Cutting planes from counting electrons and coupling spins: 7 electrons in 6 orbitals of BCl⁻ at 1.80 Å

BCl⁻, with its nuclei 1.80 Å apart along z. We keep 7 electrons in 6 atom-centred combinations of ROHF/cc-pVDZ orbitals of the doublet, and freeze the other 16. They are 1 = sp(B→Cl), 2 = sp(Cl→B), 3 = s(B), 4 = py(Cl), 5 = px(B), 6 = py(B).

H = Σ h_pq E_pq + ½ Σ (pq|rs)(E_pq E_rs − δ_qr E_ps), where E_pq = a_p†a_q + b_p†b_q, and a and b annihilate up and down electrons. Our bounds are for this finite model, defined by these rounded integrals, with h_pq = h_qp, (pq|rs) = (qp|rs) = (rs|pq) and all others zero. All energies are in millihartree.
h11 = −2289, h22 = −2796, h33 = −2012, h44 = −2325, h55 = −1870, h66 = −2019, h12 = −444, h13 = −228, h23 = −49, h46 = −78
(11|11) = 578, (11|22) = 411, (11|33) = 421, (11|44) = 308, (11|55) = 409, (11|66) = 468, (22|22) = 704, (22|33) = 267, (22|44) = 516, (22|55) = 300, (22|66) = 313, (33|33) = 460, (33|44) = 220, (33|55) = 388, (33|66) = 437, (44|44) = 527, (44|55) = 252, (44|66) = 257, (55|55) = 387, (55|66) = 388, (66|66) = 491
(12|12) = 16, (13|13) = 50, (14|14) = 4, (15|15) = 30, (16|16) = 41, (23|23) = 6, (24|24) = 59, (25|25) = 2, (26|26) = 2, (34|34) = 1, (35|35) = 74, (36|36) = 85, (45|45) = 2, (46|46) = 3, (56|56) = 21
(11|12) = 29, (11|13) = 47, (11|23) = 7, (11|46) = 2, (22|12) = 40, (22|13) = 53, (22|23) = −28, (22|46) = 5, (33|12) = −6, (33|13) = −30, (33|23) = 21, (33|46) = −9, (44|12) = 14, (44|13) = 39, (44|23) = −23, (44|46) = −1, (55|12) = 6, (55|13) = 15, (55|23) = 7, (55|46) = −4, (66|12) = 7, (66|13) = 19, (66|23) = 10, (66|46) = −5
(12|13) = 15, (12|23) = −2, (12|46) = 5, (13|23) = −11, (13|46) = 5, (14|16) = 7, (14|24) = 6, (14|26) = 2, (14|36) = 8, (15|35) = 22, (16|24) = 14, (16|26) = 1, (16|34) = 1, (16|36) = 29, (23|46) = −1, (24|26) = 4, (24|34) = −3, (24|36) = 11, (26|36) = 2, (34|36) = −5, (45|56) = −1

How far can a lower bound on the energy E of the lowest doublet be raised by linear inequalities that can be derived by hand, with no new matrix conditions? The variational 2-RDM (two-electron reduced density matrix) lower bound, or bootstrap, is a semidefinite program. Its unknowns are the one- and two-body moments (expectation values), and it minimizes ⟨H⟩ under conditions that the true state meets. The moments that it finds, the minimizer, need not be those of any state. They can be taken real, and averaged over spin rotations and the changes of orbitals' signs that leave H unchanged. For an open shell, averaging over rotations makes the program smaller but the bound weaker. We start with the sum rules ⟨N⟩ = 7, ⟨E_pq N⟩ = 7⟨E_pq⟩ and ⟨S²⟩ = ¾, and with ⟨O†O⟩ ≥ 0 for every O that removes two electrons (the P condition), adds two (Q) or moves one (G). At each step we try several further conditions, and keep the cheapest that gains at least two thirds as much as the best.

For orbital 1, say, n1 = E11, m1 = 2 − n1, q1 = n1 − 1, S1 is its spin, and z1 and s1 project on zero and single occupation. A configuration lists the number of electrons in each orbital. The upper bound comes from a trial state, here the lowest doublet eigenvector, at −9347.740. Its main configurations, with their weights rounded down, are 022210 40.7%, 112210 39.0%, 022111 7.0%, 202210 5.4%, 112111 4.0%, 020212 1.2%. Numbers are computed in floating point unless they are called proved. Proved bounds are rounded outwards. Unproved energies and gains can be off by 1 in their last digit, as we round them so that they add up. Working uses the printed numbers, an expectation value given without working uses the unrounded moments, and a 0 may be a small number rounded.

Step 1. P, Q and G give −9353.521, which leaves a gap of 5.781. We show a few of the moments, rounded, in units of 10⁻⁴. We mostly pick ones that differ a lot from the trial state's, or that a test below depends on.
moment | meaning | trial state | minimizer
z3 | s(B) empty | 286 | 349
S1·S5 | spin correlation of sp(B→Cl) and px(B) | 77 | 314
S2·S5 | spin correlation of sp(Cl→B) and px(B) | −82 | −447
S3·S5 | spin correlation of s(B) and px(B) | −14 | 87
S3·S6 | spin correlation of s(B) and py(B) | −3 | 4
S5·S6 | spin correlation of px(B) and py(B) | 41 | 112
E13 | an electron from s(B) to sp(B→Cl) | 182 | 144
Against the trial state, the minimizer changes the terms of H that move no electrons by −1.69. Among the others, it saves most on moving an electron from s(B) to sp(B→Cl) (−2.38), then a pair from s(B) to py(B) (−2.21).

To find the numbered tests, we scan thousands of simple inequalities at the minimizer, and pick a few that it breaks, favouring short ones with a large estimated gain.

(1) An odd number of electrons in px(B) leaves a net spin. With Y = q5 and T = 2 S3 − S5, Y + 2Tz is odd, so its square is at least 1, and averaging over rotations gives 3Y² + 4T² ≥ 3.
⟨Y²⟩ = ⟨1 − s5⟩ = 10000 − 9890 = 110
⟨T²⟩ = ⟨3 s3 + ¾ s5 − 4 S3·S5⟩ = 3(10) + ¾(9890) − 4(87) = 7099.5
⟨3Y² + 4T² − 3⟩ = 3(110) + 4(7099.5) − 30000 = −1272, which is impossible. The trial state gives 547. Mixing in 1272/1819 ≈ 70% of the trial state would repair it, so alone it can close at most that much of the gap.

(2) While s(B) holds one electron, the other orbitals have spin 0 or 1, to make ½ in all. Then S3·S = ½(S² + S3² − (S − S3)²) is ¾ or −¼. So S3·S ≤ ¾ s3.
⟨S3·S⟩ = ⟨¾ s3 + S1·S3 + S2·S3 + S3·S4 + S3·S5 + S3·S6⟩ = ¾(10) + 0 + (−13) + (−5) + 87 + 4 = 80.5
⟨¾ s3 − S3·S⟩ = ¾(10) − 80.5 = −73, which is impossible. The trial state gives 17. So alone it can close at most 73/90 ≈ 81% of the gap.

(3) Let T = S1 + S2 + S5, the spin of sp(B→Cl), sp(Cl→B) and px(B), and R = S − T. They must couple to spin ½, so T·S = ½(S² + T² − R²) is 0 if T² = 0, and otherwise has these ranges: T² = ¾, −¼ to ¾; T² = 2, −½ to 1; T² = 15/4, −¾ to 5/4. So T² − T·S ≥ 0.
⟨T·R⟩ = ⟨S1·S3 + S1·S4 + S1·S6 + S2·S3 + S2·S4 + S2·S6 + S3·S5 + S4·S5 + S5·S6⟩ = 0 + (−38) + 35 + (−13) + 26 + (−29) + 87 + (−39) + 112 = 141
With T·S = T² + T·R, ⟨T² − T·S⟩ = ⟨−T·R⟩ = −141, which is impossible. The trial state gives 20.4.

A condition's cost is its number of Lagrange multipliers: one for an equation or inequality, and r(r + 1)/2 for each spin block with r rows, which makes 2034 for P, Q and G. Its gain is the rise in the bound when we add it and solve again.
condition | cost | gain
(1) alone | 1 | 0.311
(2) alone | 1 | 0.257
(3) alone | 1 | 0.294
(2) for every choice of orbitals | 6 | 0.269
(3) for every choice of orbitals | 10 | 0.299
(1) for every choice of orbitals | 30 | 0.311
We keep (1) alone, and the gap falls to 5.470.

Step 2.
moment | meaning | trial state | minimizer
z3 | s(B) empty | 286 | 326
S1·S5 | spin correlation of sp(B→Cl) and px(B) | 77 | 279
S2·S5 | spin correlation of sp(Cl→B) and px(B) | −82 | −417
S5·S6 | spin correlation of px(B) and py(B) | 41 | 177
E13 | an electron from s(B) to sp(B→Cl) | 182 | 216

(4) An odd number of electrons in px(B) leaves a net spin. With Y = q5 and T = 2 S1 + 2 S2 + S5, Y + 2Tz is odd, so 3Y² + 4T² ≥ 3.
⟨Y²⟩ = ⟨1 − s5⟩ = 10000 − 9908 = 92
⟨T²⟩ = ⟨3 s1 + 3 s2 + ¾ s5 + 8 S1·S2 + 4 S1·S5 + 4 S2·S5⟩ = 3(4573) + 3(4572) + ¾(9908) + 8(−3403) + 4(279) + 4(−417) = 7090
⟨3Y² + 4T² − 3⟩ = 3(92) + 4(7090) − 30000 = −1364, which is impossible. The trial state gives 328. So alone it can close at most 1364/1692 ≈ 81% of the gap.

(5) Let T = S4 + S6, the spin of py(Cl) and py(B), and R = S − T. They must couple to spin ½, so T·S = ½(S² + T² − R²) is 0 if T² = 0, and otherwise has these ranges: T² = ¾, −¼ to ¾; T² = 2, −½ to 1. So T² − T·S ≥ 0.
⟨T·R⟩ = ⟨S1·S4 + S2·S4 + S3·S4 + S4·S5 + S1·S6 + S2·S6 + S3·S6 + S5·S6⟩ = −39 + 26 + (−7) + (−31) + 38 + (−31) + 3 + 177 = 136
With T·S = T² + T·R, ⟨T² − T·S⟩ = ⟨−T·R⟩ = −136, which is impossible. The trial state gives 6.

(6) W = S2·S3 − 2 S3·S5 vanishes unless s(B) has an unpaired electron. If only orbital 2 has one too, W ≥ −¾, and if only 5 has, W ≥ −½. If both have, W is −¼ in the quartet and ¼ ± ½√7 in the doublets. So, rounding down, W ≥ −(9/8) s3.
⟨(9/8) s3 + S2·S3 − 2 S3·S5⟩ = (9/8)(15) + (−13) − 2(11) ≈ −18.1, which is impossible. The trial state gives 55. So alone it can close at most 18.1/73.1 ≈ 25% of the gap.

A triangle inequality says that the probabilities of an occupation pattern on three spin orbitals and of its opposite have a nonnegative sum.
condition | cost | gain
(4) alone | 1 | 0.207
(5) alone | 1 | 0.319
(6) alone | 1 | 0.053
(3) alone | 1 | 0.369
(3) for every choice of orbitals | 10 | 0.369
(5) for every choice of orbitals | 15 | 0.319
(4) for every choice of orbitals | 60 | 0.207
(6) for every choice of orbitals | 120 | 0.053
all triangle inequalities | 440 | 0.269
We keep (3) alone, and the gap falls to 5.101.

Step 3.
moment | meaning | trial state | minimizer
z3 | s(B) empty | 286 | 319
S1·S2 | spin correlation of sp(B→Cl) and sp(Cl→B) | −3322 | −3388
S2·S5 | spin correlation of sp(Cl→B) and px(B) | −82 | −342
S3·S5 | spin correlation of s(B) and px(B) | −14 | 18
E13 | an electron from s(B) to sp(B→Cl) | 182 | 289

(7) An odd number of electrons in sp(B→Cl), sp(Cl→B) and s(B) leaves a net spin. With Y = q1 + q2 − m3 + 1 and T = S1 + S2 + S3, Y + 2Tz is odd, so 3Y² + 4T² ≥ 3.
⟨Y²⟩ = ⟨3 + 2 q1 + 2 q2 − m3 − s1 − s2 + 2 z3 + 2 q1q2 − 2 q1m3 − 2 q2m3⟩ = 30000 + 2(−4264) + 2(4337) − 661 − 4550 − 4549 + 2(319) + 2(−5403) − 2(−108) − 2(276) = 9882
⟨T²⟩ = ⟨¾ s1 + ¾ s2 + ¾ s3 + 2 S1·S2 + 2 S1·S3 + 2 S2·S3⟩ = ¾(4550) + ¾(4549) + ¾(24) + 2(−3388) + 2(−6) + 2(−16) = 22.25
⟨3Y² + 4T² − 3⟩ = 3(9882) + 4(22.25) − 30000 = −265, which is impossible. The trial state gives 189. So alone it can close at most 265/454 ≈ 58% of the gap.

(8) W = S2·S3 − S3·S5 vanishes unless s(B) has an unpaired electron. If only orbital 2 has one too, W ≥ −¾, and if only 5 has, W ≥ −¼. If both have, W is 0 in the quartet and ±½√3 in the doublets. So, rounding down, W ≥ −⅞ s3.
⟨⅞ s3 + S2·S3 − S3·S5⟩ = ⅞(24) + (−16) − 18 = −13, which is impossible. The trial state gives 35. So alone it can close at most 13/48 ≈ 27% of the gap.

(9) The spin of px(B) can couple to s(B) only while that holds one electron, and S3·S5 is −¾ in a singlet and ¼ in a triplet. So S3·S5 ≤ ¼ s3.
⟨¼ s3 − S3·S5⟩ = ¼(24) − 18 = −12, which is impossible. The trial state gives 20.4. So alone it can close at most 12/32.4 ≈ 37% of the gap.

condition | cost | gain
(7) alone | 1 | 0.036
(8) alone | 1 | 0.060
(9) alone | 1 | 0.061
(5) alone | 1 | 0.008
(7), (8) and (9) | 3 | 0.092
(5) for every choice of orbitals | 15 | 0.008
(7) for every choice of orbitals | 20 | 0.064
(9) for every choice of orbitals | 30 | 0.066
(8) for every choice of orbitals | 120 | 0.060
all triangle inequalities | 440 | 0.064
The last addition has cut the gain of (5) from 0.319 to 0.008. We keep (7), (8) and (9), and the gap falls to 5.009.

In one more step we solve with 4 conditions, but the one that we would keep narrows the gap by under 1%. We stop without it.

Erdahl's T1 condition is ⟨O†O + OO†⟩ ≥ 0 for any sum O of products of three annihilators. The three-body terms cancel. T2 is like T1, but for products of a creator followed by two annihilators. T2′ extends T2 by letting each of its two squares add its own single annihilators, on any of the same orbitals, to O.
These three additions cost 5, and close 13% of the gap. Leaving out each addition in turn would lose 0.000, 0.408 and 0.092. So (1) could now be dropped. For comparison, P, Q and G would leave 1.771 with all of T1 at a cost of 2695, or 0.124 with all of T2′ at a cost of 30201. On top of all of T2′, our inequalities would add next to nothing.

For the member of the multiplet with Sz = S, which S₊ annihilates, instead of the average over rotations, P, Q and G alone would cost 5772 and leave an energy gap of 1.685.

For the conditions that we kept, the Lagrange multipliers write H as a constant plus terms with nonnegative expectation values (a sum-of-squares certificate, too long to print). Rounding them and the trial state, checking in exact arithmetic and rounding the result outwards proves −9352.749 ≤ E ≤ −9347.739.
Evaluating the certificate in the trial state shows where the remaining gap is, rounded so as to add up: 0.123 in P, 0.972 in Q, 3.558 in G, 0.117 in (3) and 0.239 in (7), (8) and (9). The other condition has under 0.001.